Exactly solvable pieces for the spin-1/2 Heisenberg model on a bond-depleted triangular lattice, J = (1, 1, 3/4)

Spins 1/2 sit on an infinite triangular lattice with 1/3 of its bonds removed. Its 2D cell has four sites (A1, A2, B1, B2), and B1(1,0) is B1 shifted by (1,0) cells. Each cell's eight bonds form three symmetry classes:
class 1, J₁ = 1: A1–B2, A2–B1 (making dimers)
class 2, J₂ = 1: A1–B1, A1–B1(1,0), A2–B2, A2–B2(−1,0) (making chains)
class 3, J₃ = 3/4: A1–A2(0,−1), A1–A2(1,−1) (making chains)
H = Σ J Sᵢ·Sⱼ counts each bond once, with ħ = 1. Bound the ground-state energy per site, e.

Decimal bounds are rounded outwards (lower ones down, upper ones up). Gaps and percentages come from the printed numbers.

Let cₖ be the mean of ⟨S·S⟩ over class k. The classes have 1/2, 1 and 1/2 bonds per site, so e = (1/2)c₁ + c₂ + (3/8)c₃. An operator inequality on a small piece, averaged over its symmetry copies, constrains c₁, c₂ and c₃ in any state. Minimizing e under such constraints gives a lower bound. A piece's sites are numbered as listed, and a sum of spins shares its letter with its quantum number.

Single bonds allow −3/4 ≤ c₁, c₂, c₃ ≤ 1/4, so e ≥ −45/32, with the optimum c = (−3/4, −3/4, −3/4).

Stars.
(a) On the three-arm star {A1, B1, B2, B1(1,0)}, K = S₂+S₃+S₄ and T = S₁+K give S₁·K = (1/2)T(T+1) − (1/2)K(K+1) − 3/8, with minimum −5/4 at (K, T) = (3/2, 1) (next −3/4 at (1/2, 0), then 1/4 at (1/2, 1)). Its bonds 1–3 (class 1) and 1–2, 1–4 (class 2) give c₁ + 2c₂ ≥ −5/4, which the last optimum's −9/4 violates.
(b) On the four-arm star {A1, B1, B2, A2(0,−1), B1(1,0)}, K = S₂+S₃+S₄+S₅ and T = S₁+K give S₁·K = (1/2)T(T+1) − (1/2)K(K+1) − 3/8, with minimum −3/2 at (K, T) = (2, 3/2) (next −1 at (1, 1/2), then 0 at (0, 1/2)). Its bonds 1–3 (class 1), 1–2, 1–5 (class 2) and 1–4 (class 3) give c₁ + 2c₂ + c₃ ≥ −3/2, which the last optimum's −3 violates.
By (a) and (b), e = (1/8)(c₁ + 2c₂) + (3/8)(c₁ + 2c₂ + c₃) ≥ −5/32 − 9/16 = −23/32, now at c = (−1/4, −1/2, −1/4).

Complete multipartite pieces.
(c) On the square {A1, A2, B1, B2} (opposite corners first), K = S₁+S₂, L = S₃+S₄ and T = K+L give K·L = (1/2)T(T+1) − (1/2)L(L+1) − (1/2)K(K+1), with minimum −2 at (K, L, T) = (1, 1, 0) (next −1 at (1, 1, 1)). Its bonds 1–4, 2–3 (class 1) and 1–3, 2–4 (class 2) give 2c₁ + 2c₂ ≥ −2, which the last optimum's −3/2 satisfies.
They gain nothing, as c = (−1/4, −1/2, −1/4) still satisfies both inequalities kept for these pieces. The other is 2c₂ + 2c₃ ≥ −2, from equal weights on the square {A1, A1(1,0), B1(1,0), A2(1,−1)} (opposite corners first).

Trial states give upper bounds.
Put B1 and B2 down and A1 and A2 up, reversing with each step along the second axis. Then 2 of 2, 4 of 4 and 2 of 2 bonds are antiparallel, so c = (−1/4, −1/4, −1/4) and e ≤ −15/32 = −0.46875.
On each antiparallel bond, with i up and j down, now apply exp(−2iθ SˣᵢSʸⱼ), and write s = sin θ, u = cos θ. These gates commute, and a partner of spin S shortens a site's mean spin by u^(2S). Summing 2S over a site's partners gives m = 5 (A1, A2) and 3 (B1, B2). With g = uᵐ⁻¹, a gated bond's ⟨S·S⟩ is multiplied by gᵢgⱼ + s(gᵢ + gⱼ):
  c₁ = −(1/4)u⁶ − (1/4)su² − (1/4)su⁴
  c₂ = −(1/4)u⁶ − (1/4)su² − (1/4)su⁴
  c₃ = −(1/4)u⁸ − (1/2)su⁴
At s = 0.25, c ≈ (−0.3195, −0.3195, −0.3030) and e ≤ −0.5928.
Or isolate the square {A1, A2, B1, B2}, repeated in every cell. Rotation-averaged ground states make all other bonds vanish. On {A1, A2, B1, B2}, the levels are those of (c). So e ≤ (−2)/4 = −1/2 = −0.5.

Each row keeps the pieces above it, except in the last column. Gaps run from the exact fractions above to the −0.5928 of the gated state, relative to its magnitude.
pieces added | inequalities kept for these pieces (the strongest for each left side) | e ≥ | gap | e ≥ from these and single bonds
single bonds | 6 | −1.4063 | 137% | −1.4063
stars | 13 | −0.7188 | 21% | −0.7188
complete multipartite pieces | 2 | −0.7188 | 21% | −0.9688
The last column also rests on:
  for complete multipartite pieces, e = (1/8)c₂ + (1/4)(2c₁ + 2c₂) + (3/16)(2c₂ + 2c₃) ≥ −3/32 − 1/2 − 3/8 = −31/32
Of the inequalities kept in all rows together, eleven aren't printed above, as no bound in the table needs them.

So −0.7188 ≤ e ≤ −0.5928. The gated state leaves slack 0.2915 in (a) and 0.2385 in (b). Multiplied by 1/8 and 3/8, that is 29% and 71% of the gap of 0.1260. With e ≤ −0.5928, single bonds and the lettered inequalities force c₂ ≤ 0.064; c₃ ≤ 0.086.

Varying J₂ alone also uses:
  2c₂ ≥ −1, from equal weights on the two-arm star {A1, B1, B1(1,0)}
  c₁ + c₃ ≥ −1, from equal weights on the two-arm star {A1, B2, A2(0,−1)}
The bound is then a broken line:
J₂ | optimal c | e ≥
0 to 1 | (−3/4, −1/4, −1/4) | −15/32 − (1/4)J₂
1 to 2 | (−1/4, −1/2, −1/4) | −7/32 − (1/2)J₂